A moment bootstrap for the t–J model on the anisotropic triangular lattice at n = 3/5

Spin-½ electrons move on an infinite two-dimensional lattice, and the operators c are projected so that no site is doubly occupied. The bond vectors, in the lattice basis, are of two types:
  α (sides): (1,0), (0,1), with t = −1, J = 1.5
  β (one diagonal): (1,1), with t = −0.8, J = 0.96
Each site has six bonds.

  H = Σ_bonds [−t T_ij + J(S_i·S_j − (1/4) n_i n_j)],

with T_ij = Σ_σ (c†_iσ c_jσ + h.c.), n_i = n_i↑ + n_i↓ and S_i the spin at i. There are n = 3/5 electrons per site, and e is the ground-state energy per site. Which families of operators raise the lower bound on e most?

Bounds on e are rounded outwards (lower ones down, upper ones up), and a tiny safety margin can shift even round values. Gaps and percentages come from the rounded bounds.

For any operators O_a, the matrix ⟨O_a† O_b⟩ is positive semidefinite. The expectation values (moments) of a ground state averaged over the symmetries of H obey this. So the least energy of all symmetric moments that do, and that have the given density, is a lower bound, which a sum of squares certifies. Sites are named by position, so 10 is the site at (1,0). The equation of motion
  [c↑(11), H] = 0.8 [c↑(00) + c↑(22)] + [c↑(01) + c↑(10) + c↑(12) + c↑(21)] − 0.24 [n(00) + n(22)] c↑(11) + 0.48([S(00) + S(22)]·σ c(11))↑ − 0.4 n(11) [c↑(00) + c↑(22)] + 0.8(S(11)·σ [c(00) + c(22)])↑ − 0.375 [n(01) + n(10) + n(12) + n(21)] c↑(11) + 0.75([S(01) + S(10) + S(12) + S(21)]·σ c(11))↑ − 0.5 n(11) [c↑(01) + c↑(10) + c↑(12) + c↑(21)] + (S(11)·σ [c(01) + c(10) + c(12) + c(21)])↑
suggests which O to try, with σ the Pauli matrices.

Positive density matrices on single bonds, kept throughout, give e ≥ −3.0321. At that optimum the amplitudes g = ⟨c†_i↑ c_j↑⟩ around a site have Σg² = 6 × 0.200² ≈ 0.240, above Pauli's limit ⟨n↑⟩(1 − ⟨n↑⟩) = 0.300 × 0.700 ≈ 0.210. Operators are taken from windows: those of radius 0 to 2, counted in bonds, around the sites 00 01 02 10 11 12 hold 6, 18 and 36 sites. Taking as O every c_i and c†_i in the largest window gives −2.7437. That optimum has Σg² = 4 × 0.085² + 2 × 0.155² ≈ 0.077. The site is empty, spin up or spin down with probabilities 0.400, 0.300 and 0.300, and Cauchy–Schwarz limits Σg² to 0.400 × 0.300 ≈ 0.120. With windows of radius 0, 1 and 2 this bound is −2.8427, −2.7555 and −2.7437.

Upper bounds come from trial states. Uncorrelated sites, filled at random, have energy −0.3564. A Fermi sea with one fixed spin direction on each site (hardly any net spin) gives e ≤ −1.0481. Separate strips holding 5/6 of the bonds, in matrix-product states of bond dimension 120, give e ≤ −1.3172. A gap is the distance from a lower bound to −1.3172, relative to the energy −0.3564 + 1.3172 = 0.9608 gained over the uncorrelated sites.

Each round now tries every remaining family and keeps the best. One-site operators fill the window of radius 1, and the others that of radius 0, which has 9 bonds. Here a pair i, j is a bond; a triple i, j, k is any three connected sites; l is two bonds from i; ñ_i = n_i − 2/3. Adjoints and all spin components are included. The 4-site ρ is the density matrix of the sites 00 01 10 11. Trials above a size limit were skipped. Each entry is the rise of the rounded lower bound, in percent of the distance 1.4265 from −2.7437 to the upper bound, and 0 stands for anything under 0.05.
family | new moments at first | round 1 | round 2 | round 3 | round 4 | round 5
{n_i, S_i, c†_i c_j} | 121 | 49.3 | 1.2 | 0 | 0 | not tried
c_i c_j | 28 | 0 | 0.1 | 0 | 0 | 0
ñ_i c_j | 116 | 6.9 | 3.2 | 1.1 | 0.8 | kept
S_i c_j | 149 | 65.9 | kept | kept | kept | kept
c†_i c_j c_k | 835 | 4.5 | 6.5 | kept | kept | kept
c_i c_l | 18 | 0 | 0 | 0 | 0 | 0
ñ_i c_l | 111 | 0 | 0 | 0.2 | 0.2 | not tried
S_i c_l | 130 | 0.1 | 1.8 | 1.1 | kept | kept
4-site ρ | 36 | 58.6 | 3.2 | 0.4 | 0.1 | 0.1
Once S_i c_j is in, the gain from S_i c_l grows from 0.1% to 1.8%. Most of what 4-site ρ offered in round 1 is also supplied by S_i c_j. Most of what {n_i, S_i, c†_i c_j} offered in round 1 is also supplied by S_i c_j.

In the ladder each row adds to those above it. The last columns are some uncertified means at one optimum. Sums and limits use their unrounded values.
added | moments | largest matrix | seconds for this solve alone | lower bound | gap | T_ij on α | S_i·S_j on α | n_i n_j on α | T_ij on β | S_i·S_j on β | Σg² | its Cauchy–Schwarz limit
bonds only | 7 | 2 | <0.1 | −3.0321 | 178% | −0.800 | −0.150 | 0.200 | −0.800 | −0.150 | 0.240 | 0.120
c_i | 43 | 36 | <0.1 | −2.7437 | 148% | −0.339 | −0.323 | 0.430 | −0.619 | −0.218 | 0.077 | 0.120
S_i c_j | 192 | 54 | 0.1 | −1.8038 | 51% | −0.340 | −0.149 | 0.374 | −0.290 | −0.077 | 0.039 | 0.120
c†_i c_j c_k | 1052 | 126 | 3 | −1.7112 | 41% | −0.341 | −0.139 | 0.322 | −0.273 | −0.080 | 0.038 | 0.120
S_i c_l | 1165 | 136 | 4 | −1.6952 | 39% | −0.342 | −0.132 | 0.321 | −0.276 | −0.080 | 0.039 | 0.120
ñ_i c_j | 1314 | 154 | 5 | −1.6836 | 38% | −0.344 | −0.132 | 0.314 | −0.270 | −0.078 | 0.039 | 0.120
4-site ρ | 1320 | 154 | 6 | −1.6818 | 38% | −0.344 | −0.132 | 0.313 | −0.271 | −0.074 | 0.039 | 0.120
all the others at once | 1456 | 164 | 7 | −1.6789 | 38% | −0.346 | −0.131 | 0.313 | −0.268 | −0.074 | 0.039 | 0.120
A spin with six neighbours has Σ_j S_i·S_j ≥ −2. In the row 'c_i', a site holds a spin with probability 0.600, which allows −1.200, yet the sum is −1.727. The later rows respect this to 0.01.

From the bound −1.6818 after round 5, leaving out S_i c_j costs 0.0719; c_i costs 0.0484; c†_i c_j c_k costs 0.0452; ñ_i c_j costs 0.0113; S_i c_l costs 0.0091; 4-site ρ costs 0.0018.

The gap 0.3617 of the best bound splits among the terms of H by the difference of their uncertified means:
term | coefficient per site | mean in the bound | in the best trial state | part of the gap
T_ij on α bonds | 2 | −0.3456 | −0.3246 | 0.042
S_i·S_j on α bonds | 3 | −0.1314 | −0.0843 | 0.141
n_i n_j on α bonds | −0.75 | 0.3133 | 0.3229 | −0.007
T_ij on β bonds | 0.8 | −0.2683 | −0.0697 | 0.159
S_i·S_j on β bonds | 0.96 | −0.0739 | −0.0369 | 0.036
n_i n_j on β bonds | −0.24 | 0.3044 | 0.3420 | −0.009

Result: −1.6789 ≤ e ≤ −1.3172, a gap of 38%. The best mean-field energy found, −1.0481, is too high by 0.2691 to 0.6308.